Five strictly correlated dipoles in a harmonic wire

On a continuous line, ρ is the density of oscillator levels of unit length, occupied by 2 in n = 0, 2 in n = 1 and 1 in n = 2. Pairs at distance d repel with w = 1/d³. V is the least mean repulsion of any plan, a joint distribution of the five positions with density ρ.

Bounds on the repulsion are rounded outwards (lower ones down, upper ones up), but the terms of a sum to the nearest. Gaps come from the printed numbers.

Let N(x) be the mean number to the left of x. For falling, convex w, Seidl's plan is optimal (Colombo, De Pascale and Di Marino): draw t uniformly from (0, 1), and put the dipoles where N(x) = t, t + 1, t + 2, t + 3 and t + 4. It keeps the count in every interval as steady as whole numbers allow. Here the dipoles' territories meet at x = −1.09, −0.36, 0.36 and 1.09.

To bound its energy, cut t into K equal slices. Since w is convex, a pair's mean repulsion in a slice is at least w at its mean distance (Jensen), and at most the chord of w there, drawn across all distances that the positions' ranges allow (w at the least, if they are unbounded). For K = 5, with the chords from unrounded positions:
t | ranges of the positions | mean positions | repulsion ≥ | ≤
0 to 0.2 | −∞ to −1.89, −1.09 to −0.94, −0.36 to −0.21, 0.36 to 0.50, 1.09 to 1.24 | −2.19, −1.01, −0.29, 0.43, 1.17 | 0.61 + 0.15 + 0.06 + 0.03 + 2.68 + 0.33 + 0.10 + 2.68 + 0.32 + 2.47 ≥ 9.4 | 13.1
0.2 to 0.4 | −1.89 to −1.61, −0.94 to −0.79, −0.21 to −0.07, 0.50 to 0.65, 1.24 to 1.41 | −1.74, −0.87, −0.14, 0.58, 1.33 | 1.52 + 0.24 + 0.08 + 0.03 + 2.57 + 0.33 + 0.09 + 2.68 + 0.31 + 2.37 ≥ 10.2 | 13.1
0.4 to 0.6 | −1.61 to −1.41, −0.79 to −0.65, −0.07 to 0.07, 0.65 to 0.79, 1.41 to 1.61 | −1.51, −0.72, 0.00, 0.72, 1.51 | 2.03 + 0.29 + 0.09 + 0.04 + 2.68 + 0.33 + 0.09 + 2.68 + 0.29 + 2.03 ≥ 10.5 | 13.4
0.6 to 0.8 | −1.41 to −1.24, −0.65 to −0.50, 0.07 to 0.21, 0.79 to 0.94, 1.61 to 1.89 | −1.33, −0.58, 0.14, 0.87, 1.74 | 2.37 + 0.31 + 0.09 + 0.03 + 2.68 + 0.33 + 0.08 + 2.57 + 0.24 + 1.52 ≥ 10.2 | 13.1
0.8 to 1 | −1.24 to −1.09, −0.50 to −0.36, 0.21 to 0.36, 0.94 to 1.09, 1.89 to ∞ | −1.17, −0.43, 0.29, 1.01, 2.19 | 2.47 + 0.32 + 0.10 + 0.03 + 2.68 + 0.33 + 0.06 + 2.68 + 0.15 + 0.61 ≥ 9.4 | 13.1

Averaging over the slices, with the last upper bound standing for V in gap/V:
K | V ≥ | V ≤ | gap/V | time
1 | 9.4 | no bound | – | 0.02 s
2 | 9.7 | 48.3 | 385% | 0.03 s
5 | 9.94 | 13.16 | 32% | 0.06 s
20 | 10.032 | 10.217 | 1.8% | 0.2 s
100 | 10.0370 | 10.0455 | 0.085% | 1 s
500 | 10.03738 | 10.03785 | 0.0047% | 5 s

The dual certificate is the Kantorovich potential u, whose slope at x is the leftward force from the other dipoles when one is at x. With u(−∞) = 0, uncertified and from unrounded positions:
x | ρ | N(x) | the others | u′ | u
−2.5 | 0.10 | 0.025 | −1.1, −0.3, 0.4, 1.1 | 0.92 | 0.52
−2 | 0.44 | 0.146 | −1.0, −0.3, 0.5, 1.2 | 3.21 | 1.43
−1.5 | 1.0 | 0.508 | −0.7, 0.0, 0.7, 1.5 | 8.64 | 4.32
−1 | 1.3 | 1.120 | −2.1, −0.3, 0.4, 1.2 | 9.10 | 9.43
−0.5 | 1.4 | 1.803 | −1.2, 0.2, 0.9, 1.9 | 2.36 | 11.89
0 | 1.4 | 2.500 | −1.5, −0.7, 0.7, 1.5 | 0.00 | 12.49
0.5 | 1.4 | 3.197 | −1.9, −0.9, −0.2, 1.2 | −2.36 | 11.89
1 | 1.3 | 3.880 | −1.2, −0.4, 0.3, 2.1 | −9.10 | 9.43
1.5 | 1.0 | 4.492 | −1.5, −0.7, 0.0, 0.7 | −8.64 | 4.32
2 | 0.44 | 4.854 | −1.2, −0.5, 0.3, 1.0 | −3.21 | 1.43
2.5 | 0.10 | 4.975 | −1.1, −0.4, 0.3, 1.1 | −0.92 | 0.52